Which of these lower bounds are real? 10 electrons in 7 orbitals of hydrazoic acid with its N1–N2–N3 angle at 165°

Hydrazoic acid (HN₃, SMILES N=[N+]=[N-], with its heavy atoms numbered from the left), with its N1–N2–N3 angle set to 165°. It lies in the xy plane. Bond lengths in Å: N1–N2 1.19; N2–N3 1.12. We keep 10 electrons in 7 localized RHF/6-31G orbitals, and freeze the other 12. Filled in the mean field: 1 = sp(N3), 2 = π(N2–N3), 3 = πz(N2–N3), 4 = sp(N1), 5 = πz(N1–N2). Empty: 6 = π*(N2–N3), 7 = πz*(N1–N2–N3).
H = Σ h_pq E_pq + ½ Σ (pq|rs) (E_pq E_rs − δ_qr E_ps), where E_pq = a†_p↑ a_q↑ + a†_p↓ a_q↓. It is defined by these rounded integrals, in millihartree, with h_pq = h_qp and (pq|rs) = (qp|rs) = (rs|pq). Any others are small, and are set to zero.
h11 = −4264, h22 = −4411, h33 = −4364, h44 = −3873, h55 = −3862, h66 = −4045, h77 = −3955, h12 = −12, h14 = −9, h16 = 9, h24 = −79, h26 = −6, h35 = −180, h37 = 11, h46 = −124, h57 = 210
(11|11) = 765, (11|22) = 459, (11|33) = 520, (11|44) = 216, (11|55) = 246, (11|66) = 519, (11|77) = 438, (22|22) = 571, (22|33) = 514, (22|44) = 303, (22|55) = 349, (22|66) = 550, (22|77) = 490, (33|33) = 566, (33|44) = 277, (33|55) = 333, (33|66) = 514, (33|77) = 510, (44|44) = 712, (44|55) = 532, (44|66) = 343, (44|77) = 390, (55|55) = 550, (55|66) = 364, (55|77) = 437, (66|66) = 567, (66|77) = 498, (77|77) = 533
(12|12) = 38, (13|13) = 58, (14|14) = 6, (15|15) = 9, (16|16) = 68, (17|17) = 47, (23|23) = 21, (24|24) = 16, (25|25) = 5, (26|26) = 162, (27|27) = 15, (34|34) = 2, (35|35) = 34, (36|36) = 17, (37|37) = 145, (45|45) = 56, (46|46) = 64, (47|47) = 23, (56|56) = 7, (57|57) = 120, (67|67) = 19
(11|12) = −1, (11|14) = 2, (11|16) = 2, (11|24) = −52, (11|26) = −152, (11|35) = −56, (11|37) = 157, (11|46) = 92, (11|57) = −108, (22|12) = 2, (22|14) = 1, (22|24) = 2, (22|26) = 43, (22|35) = 29, (22|37) = −24, (22|46) = 65, (22|57) = −95, (33|12) = 1, (33|14) = 2, (33|16) = 1, (33|24) = −14, (33|26) = −15, (33|35) = 7, (33|37) = 29, (33|46) = 65, (33|57) = −113, (44|12) = 2, (44|14) = −2, (44|16) = −5, (44|24) = 30, (44|26) = 49, (44|35) = 10, (44|37) = −60, (44|46) = −133, (44|57) = 133, (55|12) = 1, (55|16) = −2, (55|24) = 30, (55|26) = 67, (55|35) = 27, (55|37) = −77, (55|46) = −62, (55|57) = 97, (66|12) = 1, (66|14) = 1, (66|24) = −9, (66|26) = −4, (66|35) = 10, (66|37) = 11, (66|46) = 56, (66|57) = −79, (77|12) = 1, (77|14) = 1, (77|24) = 8, (77|26) = 39, (77|35) = 27, (77|37) = −35, (77|46) = 21, (77|57) = −50
(12|14) = −15, (12|16) = −49, (12|26) = −3, (12|37) = 1, (12|46) = −1, (13|15) = −22, (13|17) = 50, (13|23) = 1, (13|27) = 2, (13|45) = 1, (13|47) = 1, (14|16) = 20, (14|26) = 1, (14|46) = 1, (14|57) = −1, (15|17) = −20, (15|27) = −1, (16|26) = 3, (16|46) = 2, (16|57) = −1, (17|23) = 1, (17|25) = −1, (17|27) = 2, (17|45) = 2, (17|47) = 2, (23|25) = 3, (23|27) = −3, (23|34) = −2, (23|36) = −3, (23|45) = 3, (23|47) = −4, (23|56) = 8, (23|67) = −18, (24|26) = 46, (24|35) = 16, (24|37) = −36, (24|46) = −14, (24|57) = 11, (25|27) = −8, (25|34) = 2, (25|36) = 7, (25|45) = 3, (25|47) = 1, (25|56) = 2, (25|67) = −3, (26|35) = 58, (26|37) = −123, (26|46) = −23, (26|57) = 4, (27|34) = −4, (27|36) = −14, (27|47) = 1, (27|56) = −3, (27|67) = 3, (34|36) = 4, (34|45) = −5, (34|47) = −3, (34|56) = 1, (34|67) = 2, (35|37) = −66, (35|46) = −3, (35|57) = −13, (36|45) = 2, (36|47) = 2, (36|56) = −1, (36|67) = 2, (37|46) = 28, (37|57) = −13, (45|47) = 34, (45|56) = −9, (45|67) = −10, (46|57) = −66, (47|56) = −9, (47|67) = −1, (56|67) = −6

Several shortcuts offer a lower bound on the lowest singlet level without proving a gap. The aim is to refute each with a trial state, or else to prove it properly. The exact low levels and their states were computed first, by diagonalization. No proof relies on them, but they were used to pose the problem, and help to choose where to start and when to stop. A ket such as |22u22d0⟩ is the normalized, spin-adapted configuration with those occupations n1, n2, …, where u and d are single electrons that raise and lower the running spin by ½ (Condon–Shortley phases, creators in orbital order). Numbers are shown rounded, so 0.00 need not be exactly zero, and bounds are rounded outwards. Any number whose inputs aren't all shown comes from unrounded values, and a list of the lowest or largest may stop within a tie.

Setting up
E₁ ≤ E₂ ≤ … are the levels of H on the 196 singlet configurations of 10 electrons.
Measure energies from ⟨2222200|H|2222200⟩ = −23878. The mean field of |2222200⟩, F_pq = h_pq + Σ_r n_r [(pq|rr) − ½(pr|rq)], has F11 = −728, F22 = −670, F33 = −625, F44 = −585, F55 = −496, F66 = 217, F77 = 225, F24 = −105 and F35 = −156, with the rest at most 4 in size.
The lowest diagonal energies:
  |2222200⟩ at 0
  ⟨22u22d0|H|22u22d0⟩ = F66 − F33 − (33|66) + 2(36|36) = 217 + 625 − 514 + 2·17 = 362 (πz(N2–N3) → π*)
  ⟨2222ud0|H|2222ud0⟩ = F66 − F55 − (55|66) + 2(56|56) = 217 + 496 − 364 + 2·7 = 363 (πz(N1–N2) → π*)
  ⟨2u2220d|H|2u2220d⟩ = F77 − F22 − (22|77) + 2(27|27) = 225 + 670 − 490 + 2·15 = 435 (π → πz*)

A trial state for E₁
Let ψ be the normalized lowest state in a trial space of selected configurations, with the mean μ (an upper bound), the residual r = (H − μ)ψ and the variance σ² = |r|². Select |2222200⟩ and |2uu22dd⟩. Their matrix's lower triangle:
  |2222200⟩: 0
  |2uu22dd⟩: 188.8, 1153.5
Then μ = −30.1 and σ² = 86100. Here ψ = 0.99|2222200⟩ − 0.16|2uu22dd⟩. The trial space holds the lowest configuration and the one that couples to it most. It was picked from eight simple trial spaces, favouring those for which the exact level shows that shortcuts fail. If the first level is E and the second is at least β > μ, then ⟨(H − E)(H − β)⟩ ≥ 0 gives Temple's bound E ≥ μ − σ²/(β − μ), whose last term is the loss.

The shortcuts (none of them proved, with Δ = H_ff − μ)
  (a) Temple's formula with the second Ritz value: β = 1183.6 gives −30.11 − 86100/1213.7 = −101.1
  (b) Temple's formula with the second diagonal energy: β = 362 gives −30.1 − 86100/392 = −249.7
  (c) Weinstein's μ − σ, as some level lies within σ of μ: −30.1 − √86100 = −323.5
  (d) Second order, doubled for safety, μ − 2 Σ r²/Δ: −30.1 − 2(126²/1066 + 119²/1047 + 110²/1079 + …) = −184.1
  (e) The line through the lowest configuration's and ψ's variance and mean, at zero variance: −30.1·148000/(148000 − 86100) = −72.0

What could they have missed?
A configuration with coupling r that lies Δ higher should lower a state by the gain √(Δ²/4 + r²) − Δ/2. The gains for ψ add up to 76, as if its residual lay 86100/76 = 1100 above μ, so any β much above 1100 is suspect. But the residual can't warn of a state that ψ barely couples to. Each low configuration, less the gains from those above it:
  |2222200⟩: 0 − 135 = −135, with 0.99 in ψ
  |22u22d0⟩: 362 − 201 = 161, with r = 0
  |2222ud0⟩: 363 − 174 = 189, with r = 0
  |2u2220d⟩: 435 − 132 = 303, with r = 0

To second order, E₁ ≈ −106. So try to prove E₁ > −323.5, which takes a lower bound on E₁.

A lower bound on E₁
The bootstrap bounds an operator from below by writing it, at fixed electron number and spin, as a constant plus spin-summed squares |O|² = O†O of combinations of aa, a†a† or a†a (the P, Q and G conditions). Its certificates are checked exactly but not printed. The bootstrap of H itself gives E₁ ≥ −115.1. In |2222200⟩ the squares add up to 115.1, with 82 from densities, 6 from spin densities, 24 from hole pairs and the rest from electron pairs. That includes 66 from 193|E_26 − 0.9E_37 − 0.4(n1 − 2) − 0.3E_46 + 0.3E_62 + …|² and 15 from 158|E_57 − 0.8E_46 − 0.4E_26 + 0.4E_37 + 0.2E_75 + …|².

Hence E₁ ≥ −115.1, which is above −184.1. So (b), (c) and (d) are true.

To second order, E₁ ≈ −106. So try to prove E₁ < −72, which takes an upper bound on E₁.

Improving the trial state for E₁
Each addition cancels its share of σ², but brings new residuals.
Candidates to add:
  |2222002⟩ (πz(N1–N2)² → πz*²): r = 0.988·120 = 119, Δ = 1047, gain 13, share 16%
  |222uudd⟩ (sp(N1) πz(N1–N2) → π* πz*): r = 0.988·98.7 − 0.16·14 = 95.3, Δ = 1295, gain 7.0, share 11%
  |222udud⟩: r = 0.988·75 = 74, Δ = 1231, gain 4.4, share 6%
  |2202202⟩ (πz(N2–N3)² → πz*²): r = 0.988·145 − 0.158·213 = 110, Δ = 1079, gain 11, share 14%
  |2ud22ud⟩ (π πz(N2–N3) → π* πz*): r = 0.988·137 − 0.158·238 = 98, Δ = 925, gain 10, share 11%
  |2022220⟩ (π² → π*²): r = 0.988·162 − 0.158·213 = 126.4, Δ = 1066, gain 15, share 19%
This step's goal is to bring the upper bound on E₁ below −72.1. Steps of fewer configurations were tried first, but the best of each size falls short of that. Add all but |222uudd⟩ and |222udud⟩, the best four of these for μ. Then μ = −78.16 and σ² = 38700.

Hence E₁ ≤ −78.1, which is below −72. So (e) is false.

To second order, E₁ ≈ −107. So try to prove E₁ < −101.1, which takes an upper bound on E₁.

Improving the trial state for E₁
The largest |r| are 83 on |222uudd⟩, 67 on |222udud⟩ and 63 on |2002222⟩. Totals above each cut:
  above 50: five configurations, gain 15, share 59%
  above 30: 12 configurations, gain 25, share 87%
  above 10: 28 configurations, gain 28, share 98%
This step's goal is to bring the upper bound on E₁ below −101.2. Of the cuts on |r| that were tried (50 and 30), take the highest that meets the goal. Add all above 30, and then any whose new residuals are above it, which takes the trial space from six to 20 configurations. Then μ = −102.7 and σ² = 8470.

Hence E₁ ≤ −102.7, which is below −101.1. So (a) is false.

Result
So E₁ lies in [−115.1, −102.7], a window of 12.4.
  (a) −101.1: false, by at least 1.6
  (b) −249.7: true, with at least 134 to spare
  (c) −323.5: true, with at least 208 to spare
  (d) −184.09: true, with at least 68 to spare
  (e) −72.0: false, by at least 30
Diagonalization gives E₁ = −109.34 and E₂ = 135 (computed). So (b) reached a true bound from a false β.